Ground-state bootstrap of a triangle of double wells

On the whole of ℝ³, with ħ = 1, H = ½(p_x² + p_y² + p_z²) + V and
  V = −0.5(x² + y² + z²) + 0.5(x⁴ + y⁴ + z⁴) + (x²y² + x²z² + y²z²).
Bound the ground energy E₀ on both sides.

Bounds, including derived ones, are rounded outwards (lower ones down, upper ones up). Widths and growth factors come from the printed numbers, and keep two significant digits.

Expanded, V = 0.5x⁴ + x²y² + x²z² + 0.5y⁴ + y²z² + 0.5z⁴ − 0.5x² − 0.5y² − 0.5z². The ground state is invariant under z → −z, y → −y, x → −x, (y, z) → (z, y) and (x, y) → (y, x). The partial derivatives of V are
  V_x = 2x³ + 2xy² + 2xz² − x
  V_y = 2x²y + 2y³ + 2yz² − y
  V_z = 2x²z + 2y²z + 2z³ − z
Stationarity, ⟨[H, O]⟩ = 0, gives
  O = xp_x: ⟨p_x²⟩ = 2⟨x⁴⟩ + 2⟨x²y²⟩ + 2⟨x²z²⟩ − ⟨x²⟩
So E₀ = ⟨ε⟩, with ε = 1.5x⁴ + 3x²y² + 3x²z² + 1.5y⁴ + 3y²z² + 1.5z⁴ − x² − y² − z².

Every state has ⟨O†O⟩ ≥ 0, and the ground state also has ⟨O†[H, O]⟩ ≥ 0, as O cannot lower its energy. For O = ∂_x + W, with a polynomial W, these are ⟨P⟩ ≥ 0 and ⟨N⟩ ≥ 0, where
  P = xV_x + W² − W_x, N = ½V_xx − 2WV_x + 0.5|∇W|², and likewise in the other variables.

From below:
  O = ∂_x + 1.2x: P₁ = 2x⁴ + 2x²y² + 2x²z² + 0.44x² − 1.2
  O = ∂_y + 1.2y: P₂ = 2x²y² + 2y⁴ + 2y²z² + 0.44y² − 1.2
  O = ∂_z + 1.2z: P₃ = 2x²z² + 2y²z² + 2z⁴ + 0.44z² − 1.2
  ε − 0.5P₁ − 0.5P₂ − 0.5P₃ = 0.5x⁴ + x²y² + x²z² + 0.5y⁴ + y²z² + 0.5z⁴ − 1.22x² − 1.22y² − 1.22z² + 1.8
This equals 1.04 + vᵀGv, where the positive pivots of G's Gaussian elimination show that it is a sum of squares:
  v = (x² + y² + z², 1), G = [0.5, −0.61; −0.61, 0.76], pivots ≈ 0.50, 0.016
Hence E₀ ≥ 1.04.

From above:
  O = ∂_x + 2x: N₄ = −8x⁴ − 8x²y² − 8x²z² + 7x² + y² + z² + 1.5
  O = ∂_y + 2y: N₅ = −8x²y² − 8y⁴ − 8y²z² + x² + 7y² + z² + 1.5
  O = ∂_z + 2z: N₆ = −8x²z² − 8y²z² − 8z⁴ + x² + y² + 7z² + 1.5
  −ε − 0.23N₄ − 0.23N₅ − 0.23N₆ = 0.34x⁴ + 0.68x²y² + 0.68x²z² + 0.34y⁴ + 0.68y²z² + 0.34z⁴ − 1.07x² − 1.07y² − 1.07z² − 1.035
This equals −1.9 + vᵀGv:
  v = (x² + y² + z², 1), G = [0.34, −0.535; −0.535, 0.865], pivots ≈ 0.34, 0.023
Hence E₀ ≤ 1.9.

Give weight 1 to x, y and z and weight 2 to each momentum. Both conditions, for all O up to a total weight, and stationarity, for products of two such O, form a semidefinite program in the moments. Its least and greatest ⟨H⟩ bound E₀, and its duals are checked exactly. The width between the bounds is relative to the zero-point energy, E₀ − min V ≈ 1.54.

constraints | free moments | lower | upper | width | seconds
⟨V⟩ with position moments only | 3 | −0.1251 | none | — | 0.02
weight 2, without ⟨O†[H, O]⟩ ≥ 0 | 3 | 1.05 | none | — | 0.03
weight 2 (13 operators) | 3 | 1.05 | 1.88 | 0.54 | 0.04
weight 3 (32 operators) | 7 | 1.4128 | 1.492 | 0.051 | 0.1
weight 4 (71 operators) | 13 | 1.4172652 | 1.4187 | 9.3×10⁻⁴ | 0.3
weight 5 (140 operators) | 22 | 1.41726804 | 1.41726875 | 4.6×10⁻⁷ | 0.6
weight 6 (259 operators) | 36 | 1.41726810 | 1.41726811 | 6.5×10⁻⁹ | 2

Trial states give E₀ ≤ 1.433 (Hartree product) and E₀ ≤ 1.41726811 (24 oscillator states a variable). The bootstrap's upper bound passes the first at weight 4.

With constraints left out at weight 4, each bound's distance from the opposite end of the best interval, [1.41726810, 1.41726811], grows by the factor in brackets:

restriction | lower | upper
momenta appear in no product | 1.402 (×5200) | 1.88 (×320)
no product of two momenta | 1.41705 (×75) | 1.4187 (×1.0)
no O above weight 2 mixes three variables | 1.417243 (×8.6) | 1.4187 (×1.0)
⟨O†[H, O]⟩ ≥ 0 only to weight 3, stationarity kept | 1.4128 (×1500) | 1.492 (×52)
⟨O†O⟩ only to weight 3 | 1.4142 (×1100) | 1.431 (×9.6)

The same constraints bound other means. The further columns are uncertified.

mean of | certified at weight 4 | a loose optimum at weight 2, without ⟨O†[H, O]⟩ ≥ 0 | Hartree product state
x² | [0.3440, 0.3452] | 0.4121 | 0.34
x²y² | [0.10888, 0.10907] | 0.057 | 0.12
x⁴ | [0.32669, 0.32714] | 0.3962 | 0.31
p_x² | [0.74492, 0.74535] | 0.61 | 0.75

The loose optimum has ⟨x⁴⟩/⟨x²⟩² = 2.33, while the true ratio is in [2.741, 2.765]. The covariance of x² and y² is in [−0.0103, −0.0092], so they are anticorrelated. The variance of x is at least 0.344, so the dipole sum rule makes its polarizability at least 4 × 0.344² ≥ 0.473.